Moment hierarchy for the spin-1/2 XYZ model on the triangular lattice, η = 0.5, Δ = 0.4

Spins 1/2 with Pauli matrices X, Y, Z sit on the infinite triangular lattice. Its 2D cell has one site (A), and A(1,0) is A shifted by (1,0) cells. Each cell's three bonds are equivalent, with J = 1: A–A(1,0), A–A(0,1), A–A(1,−1).
H = Σ J (XᵢXⱼ + η YᵢYⱼ + Δ ZᵢZⱼ) counts each bond once, with η = 0.5 and Δ = 0.4. Bound the ground-state energy per site, e.

Bounds and proved ranges are rounded outwards (lower ends down, upper ends up), and a tiny safety margin can shift even round values. Gaps and percentages come from the printed numbers.

Let x be the mean of ⟨XX⟩ over the bonds, y that of ⟨YY⟩ over the bonds and z that of ⟨ZZ⟩ over the bonds. Then e = 3x + 1.5 y + 1.2 z. Squares give a first bound. Products are symmetrized, so that anticommuting strings cancel, and a string outside H is bounded by ±1.
Call A site 0 and A(1,0), A(−1,0), A(0,1), A(0,−1), A(1,−1), A(−1,1) sites 1 to 6, with T₁ = X₀X₁+X₀X₂+X₀X₃+X₀X₄+X₀X₅+X₀X₆, T₂ = Y₀Y₁+Y₀Y₂+Y₀Y₃+Y₀Y₄+Y₀Y₅+Y₀Y₆ and T₃ = Z₀Z₁+Z₀Z₂+Z₀Z₃+Z₀Z₄+Z₀Z₅+Z₀Z₆. For V = 6 + T₁ + 0.59 T₂ + 0.5 T₃,
  0 ≤ V² = 36 + 12T₁ + 7.08 T₂ + 6T₃ + T₁² + 1.18 T₁T₂ + T₁T₃ + 0.3481 T₂² + 0.59 T₂T₃ + 0.25 T₃².
On average T₁ = 6x, T₂ = 6y, T₃ = 6z, T₁² ≤ 24 + 12x, T₁T₂ = −6z, T₁T₃ = −6y, T₂² ≤ 24 + 12y, T₂T₃ = −6x and T₃² ≤ 24 + 12z, so 80.46 x + 40.6572 y + 31.92 z ≥ −74.3544.
Multiplying by 0.03689 gives e ≥ −2.74294 + R, with the remainder R = 0.03184 x + 0.00016 y + 0.02248 z (rounded away from zero). Since x ≥ −1, y ≥ −1 and z ≥ −1, R ≥ −0.05448. So e ≥ −2.7975.

Any state bounds e from above. These repeat a unit along the given cell vectors, perhaps with commuting or disjoint gates on top, so that interval arithmetic can evaluate them on the infinite lattice.
optimized unit | repeated by | e ≤
three unentangled spins | (1,1) (1,−2) | −1.1666
three spins with 9 commuting gates exp(−iθSᶻSᶻ), one a bond, in local axes | (1,1) (1,−2) | −1.3654
one 16-site and one 2-site cluster | (4,−2) (1,4) | −1.3549
one 16-site and one 2-site cluster joined by three 4-site gates | (4,−2) (1,4) | −1.4050

The matrix ⟨P†Q⟩ over any list of operators is positive semidefinite in every state. A ground state averaged over symmetries keeps its energy, so entries can be equated under translations and 12 point operations, and many vanish or coincide by spin symmetries and time reversal. Optimizing over the remaining entries, or moments, is a semidefinite program, whose dual certificate is verified in interval arithmetic. The list is centred on A, with 1 included, and reach is the sum of an operator's sites' distances from the centre, in bonds. For example, with A, A(1,0), A(−1,0), A(0,1) as sites 0 to 3, the matrix's real part includes
P \ Q | X₀ | X₁ | X₂ | iZ₀Y₂ | iZ₀Y₃
X₀ | 1 | x | x | y | y
X₁ | x | 1 | ⟨X₁X₂⟩ | 0 | 0
X₂ | x | ⟨X₁X₂⟩ | 1 | −z | 0
iZ₀Y₂ | y | 0 | −z | 1 | ⟨Y₂Y₃⟩
iZ₀Y₃ | y | 0 | 0 | ⟨Y₂Y₃⟩ | 1

rung | operators added (how many) | moments | e ≥ | relative gap to −1.4050 | uncertified x, y, z | seconds
1 | X, Y, Z to reach 1 (21); H's own bond strings to reach 1 (18) | 9 | −1.9798 | 41% | −0.41, −0.29, −0.26 | <0.1
2 | X, Y, Z to reach 3 (111); H's own bond strings to reach 4 (126) | 213 | −1.9001 | 35% | −0.33, −0.33, −0.33 | 0.2
3 | other Pauli strings on bonds to reach 4 (252) | 444 | −1.6698 | 19% | −0.33, −0.25, −0.24 | 0.7
4 | products of spins two steps apart to reach 2 (189) | 990 | −1.6352 | 16% | −0.33, −0.25, −0.23 | 2
5 | three-spin products to reach 2 (405) | 1203 | −1.5870 | 13% | −0.31, −0.25, −0.23 | 6
6 | X, Y, Z to reach 4 (183); H's own bond strings to reach 5 (216); other Pauli strings on bonds to reach 5 (432); three-spin products to reach 3 (1053) | 3716 | −1.5547 | 11% | −0.31, −0.24, −0.23 | 53
Three-spin products live on connected triples.

Starting from rung 5's −1.5870, each group of operators is either dropped or extended by one shell, and the extensions' gains were used to choose rung 6:
operators | e ≥ if dropped | next reach (how many) | moments | e ≥ if extended
X, Y, Z | −1.6039 | 4 (183) | 1731 | −1.5856
H's own bond strings | −1.5900 | 5 (216) | 1527 | −1.5781
other Pauli strings on bonds | −1.6023 | 5 (432) | 1641 | −1.5758
products of spins two steps apart | −1.6069 | 3 (405) | 1869 | −1.5806
three-spin products | −1.6352 | 3 (1053) | 2363 | −1.5626
Dropping three-spin products costs most, 0.0482 or 26% of that rung's gap. Of the extensions that were run, that of three-spin products gains most, 0.0244 or 13% of that rung's gap. Adding other Pauli strings on bonds gained 0.2303 at first, but only 0.0153 of that is lost by dropping them now.

Rung 6 raises the −2.7975 worked out above to −1.5547, with a separate certificate that isn't printed. So −1.5547 ≤ e ≤ −1.4050, which is 0.2384 to 0.3881 below the unentangled state's −1.1666. Diagonalizing 12 sites with periods (3,0) (2,−4) gives an uncertified −1.5640, which the lower bound rules out for the infinite lattice. Minimizing and maximizing a mean under rung 5 and e ≤ −1.4050 bounds it too.
symmetry-averaged mean | rung 6, uncertified | best trial state | proved range
x | −0.309 | −0.295 | −0.334 to −0.207
y | −0.238 | −0.216 | −0.328 to −0.124
z | −0.226 | −0.163 | −0.324 to −0.108
XX on A–A(1,1) (2 steps) | 0.361 | not run | −0.174 to 0.685
XX on A–A(2,0) (2 steps) | −0.134 | not run | −0.351 to 0.632
XX on A–A(2,1) (3 steps) | −0.194 | not run | −0.392 to 0.219
XX on A–A(3,0) (3 steps) | 0.319 | not run | not run
XX on A–A(2,2) (4 steps) | 0.318 | not run | not run

At other values of Δ, rung 5 and a state with commuting gates, its repeating unit and angles chosen afresh for each row, give these bounds, beside the rung's uncertified means:
Δ | e ≥ | e ≤ | relative gap | x | y | z | XX on A–A(1,1)
−0.2 | −1.2200 | −1.1771 | 3.6% | −0.32 | −0.25 | −0.16 | 0.47
0 | −1.3288 | −1.2213 | 8.8% | −0.32 | −0.25 | −0.19 | 0.41
0.2 | −1.4519 | −1.2868 | 13% | −0.32 | −0.25 | −0.22 | 0.38
0.6 | −1.7332 | −1.4780 | 17% | −0.31 | −0.24 | −0.25 | 0.34
0.8 | −1.8903 | −1.6247 | 16% | −0.30 | −0.23 | −0.27 | 0.31
1.2 | −2.2316 | −1.9373 | 15% | −0.28 | −0.23 | −0.30 | 0.26